Model of an ion on a combination sideband and a blue sideband with a Stark term: lowest level of a sector

A doublet (σz = ±1, σ₊ = σ₋† = |↑⟩⟨↓|) couples to untruncated oscillators a and b. In units of a's quantum,
H = a†a + 1.25b†b + 0.5σz − 0.1σz a†a + 0.2(abσ₊ + a†b†σ₋) + (a†σ₊ + aσ₋).
Enclose the lowest energy E among the states that H connects to |0,0,↑⟩ (no quanta in a, none in b).

Bounds are rounded outwards (lower ones down, upper ones up). Gaps, misses and percentage errors come from the printed numbers.

aσ₋ annihilates |0,0,↑⟩, and a†b†σ₋ and a†σ₊ alternately generate |0,0,↑⟩, |1,1,↓⟩, |2,1,↑⟩, |3,2,↓⟩, |4,2,↑⟩, …. In this chain d(n) = ⟨n|H|n⟩ and β(n) = ⟨n−1|H|n⟩², counting sites from 0.
|2j,j,↑⟩: d(2j) = 2j + 1.25j + 0.5 − 0.1(2j) = 3.05j + 0.5, β(2j) = 2j.
|2j+1,j+1,↓⟩: d(2j+1) = (2j+1) + 1.25(j+1) − 0.5 + 0.1(2j+1) = 3.45j + 1.85, β(2j+1) = 0.04(2j+1)(j+1).
Thus d = 0.5, 1.85, 3.55, 5.3, 6.6, 8.75, 9.65, 12.2, … and β = 0, 0.04, 2, 0.24, 4, 0.6, 6, 1.12, ….

For any weight q > 0, a link can lower the energy by at most qψ(n)² + (β/q)ψ(n−1)², by a completed square. So H ≥ diag R, with R(n) = d(n) − q(n) − β(n+1)/q(n+1) and q(0) = 0. The weights q(2j) = 1.25(2j) and q(2j+1) = 0.625(2j+1) give
R(2j) = 3.05j + 0.5 − 1.25(2j) − 0.064(j+1) = 0.486j + 0.436,
R(2j+1) = 3.45j + 1.85 − 0.625(2j+1) − 0.8 = 2.2j + 0.425.
So R = 0.436, 0.425, 0.922, 2.625, 1.408, … and E ≥ R(1) = 0.425.

Now keep sites 0 to 3 exact. For the tail, q(2j) = 1.25(2j) and q(2j+1) = 1.25(2j+1) give
R(2j) = 3.05j + 0.5 − 1.25(2j) − 0.032(j+1) = 0.518j + 0.468,
R(2j+1) = 3.45j + 1.85 − 1.25(2j+1) − 0.8 = 0.95j − 0.2.
Beyond site 3, R(n) ≥ R(4) = 1.504 ≥ x = 0.4463, so there the pivots of H − x, eliminated inwards by p(n) = d(n) − x − β(n+1)/p(n+1), are at least q(n). From q(4) = 5, rounding down:
p(3): 4.8537 − 4/5 → 4.0537
p(2): 3.1037 − 0.24/4.0537 → 3.0444
p(1): 1.4037 − 2/3.0444 → 0.7467
p(0): 0.0537 − 0.04/0.7467 → 0.0001
All are positive, so E ≥ 0.4463. The state ψ = (100, −27, 12, −1) has Σψ² = 10874 and Σdψ² = 5000 + 1348.65 + 511.2 + 5.3 = 6865.15, and the links subtract 2(2700√0.04 + 324√2 + 12√0.24) ≥ 2008.1, so ⟨H⟩ ≤ (6865.15 − 2008.1)/10874 ≤ 0.4467.

The coupling lowers the level by S = d(0) − E ≈ 0.0535. Each row is a separate certificate, whose pivots keep more digits than the worked ones.
last site kept | lower (pivots) | upper (chain cut there) | gap/S | time
1 | 0.434 | 0.471 | 0.69 | 3 ms
2 | 0.44635 | 0.44725 | 0.017 | 3 ms
3 | 0.44642 | 0.44657 | 0.0028 | 4 ms
4 | 0.4464535 | 0.4464556 | 3.9e-5 | 5 ms
5 | 0.44645386 | 0.44645404 | 3.4e-6 | 4 ms
6 | 0.4464538995 | 0.4464539016 | 3.9e-8 | 3 ms

The bound 0.425 misses by 40% of S, of which 82% is ⟨R⟩ − R(1) and 18% the dropped squares. Uncertified, ⟨a†a⟩ ≈ 0.0950, ⟨b†b⟩ ≈ 0.0806 and ⟨σz⟩ ≈ 0.868.

Second-order perturbation theory about site 0 gives 0.5 − 0.04/1.35 ≈ 0.4704, which is too high by 45% of S. Fourth order adds (0.04/1.35²)(0.04/1.35 − 2/3.05) ≈ −0.0137, and the sum, 0.4567, is too high by 19% of S.

With the couplings scaled by λ, new round weights, and the miss and S taken from each row's upper bound:
λ | bound from the least R | E | its miss/S
0.25 | 0.4980000 | [0.4980929, 0.4980930] | 4.9%
0.5 | 0.49000 | [0.49162, 0.49163] | 19%
1.5 | −0.150 | [0.176, 0.177] | 101%
2 | −1.670 | [−0.463, −0.462] | 126%
3 | −6.10 | [−2.05, −2.04] | 160%